The minimal polynomial of three Pauli strings on two qubits

Each site has a spin ½ with Pauli matrices X, Y, Z, and a string is a product of these. Without writing a matrix, find the lowest eigenvalue E₀ of
  (a) H = −Y₂ − 2Z₁Z₂ + X₁Y₂
  (b) H = 3Y₂ − 2Z₁Z₂ − X₁Y₂
  (c) H = −Y₂ − Z₁Z₂ + 2X₁Y₂

(a) In H², only commuting pairs leave cross terms:
  2(−Y₂)(X₁Y₂) = −2X₁
  2(−2Z₁Z₂)(X₁Y₂) = −4Y₁X₂
Multiplying on,
  H² = 6 − 2X₁ − 4Y₁X₂
  H³ = −8Y₂ − 16Z₁Z₂ + 16X₁Y₂
  H⁴ = 56 − 24X₁ − 48Y₁X₂

Try H⁴ = a + bH + cH² + dH³. Four of the coefficients require
  X₁: −2c = −24
  constant: a + 6c = 56
  Y₂: −b − 8d = 0
  X₁Y₂: b + 16d = 0
The only solution is a = −16, b = 0, c = 12, d = 0, and it fits every string. No lower degree works, so the eigenvalues are exactly the roots of x⁴ − 12x² + 16 = (x² − 2x − 4)(x² + 2x − 4). The factor x² + 2x − 4 first vanishes at −1 − √5 ≈ −3.24 and x² − 2x − 4 first vanishes at 1 − √5 ≈ −1.24. The lowest root is −1 − √5 ≈ −3.2361.

Dividing out that root leaves q(x) = x³ + (−1 − √5)x² + (−6 + 2√5)x − 4 + 4√5, with q(E₀) = −40 − 8√5, and the projector on the lowest level is
  q(H)/q(E₀) = (1/4)[1 + (√5/5)Y₂ + (2√5/5)Z₁Z₂ − X₁Y₂ − (√5/5)X₁ − (2√5/5)Y₁X₂].
Its trace is 4·(1/4) = 1, the number of ground states, and each coefficient in the bracket is that string's mean over them. As a check, ⟨H⟩ = −√5/5 − 2·(2√5/5) − 1 = −1 − √5.

(b) The cross terms are
  2(3Y₂)(−X₁Y₂) = −6X₁
  2(−2Z₁Z₂)(−X₁Y₂) = 4Y₁X₂
Multiplying on,
  H² = 14 − 6X₁ + 4Y₁X₂
  H³ = 48Y₂ − 32Z₁Z₂ − 40X₁Y₂
  H⁴ = 248 − 168X₁ + 112Y₁X₂

Try H⁴ = a + bH + cH² + dH³. Four of the coefficients require
  X₁: −6c = −168
  constant: a + 14c = 248
  Y₂: 3b + 48d = 0
  X₁Y₂: −b − 40d = 0
The only solution is a = −144, b = 0, c = 28, d = 0, which fits every string and gives x⁴ − 28x² + 144 = (x² − 2x − 12)(x² + 2x − 12). The factor x² + 2x − 12 first vanishes at −1 − √13 ≈ −4.61 and x² − 2x − 12 first vanishes at 1 − √13 ≈ −2.61. The lowest root is −1 − √13 ≈ −4.6056.

Now q(x) = x³ + (−1 − √13)x² + (−14 + 2√13)x − 12 + 12√13, with q(E₀) = −104 − 8√13, and
  q(H)/q(E₀) = (1/4)[1 − (3√13/13)Y₂ + (2√13/13)Z₁Z₂ + X₁Y₂ − (3√13/13)X₁ + (2√13/13)Y₁X₂].
Its trace is 4·(1/4) = 1. As a check, ⟨H⟩ = 3·(−3√13/13) − 2·(2√13/13) − 1 = −1 − √13.

(c) The cross terms are
  2(−Y₂)(2X₁Y₂) = −4X₁
  2(−Z₁Z₂)(2X₁Y₂) = −4Y₁X₂
Multiplying on,
  H² = 6 − 4X₁ − 4Y₁X₂
  H³ = −14Y₂ − 14Z₁Z₂ + 20X₁Y₂
  H⁴ = 68 − 48X₁ − 48Y₁X₂

Try H⁴ = a + bH + cH² + dH³. Four of the coefficients require
  X₁: −4c = −48
  constant: a + 6c = 68
  Y₂: −b − 14d = 0
  X₁Y₂: 2b + 20d = 0
The only solution is a = −4, b = 0, c = 12, d = 0, which fits every string and gives x⁴ − 12x² + 4 = (x² − 4x + 2)(x² + 4x + 2). The factor x² + 4x + 2 first vanishes at −2 − √2 ≈ −3.41 and x² − 4x + 2 first vanishes at 2 − √2 ≈ 0.59. The lowest root is −2 − √2 ≈ −3.4142.

Now q(x) = x³ + (−2 − √2)x² + (−6 + 4√2)x + 4 − 2√2, with q(E₀) = −32 − 32√2, and
  q(H)/q(E₀) = (1/4)[1 + (√2/2)Y₂ + (√2/2)Z₁Z₂ − X₁Y₂ − (√2/2)X₁ − (√2/2)Y₁X₂].
Its trace is 4·(1/4) = 1. As a check, ⟨H⟩ = −√2/2 − √2/2 + 2·(−1) = −2 − √2.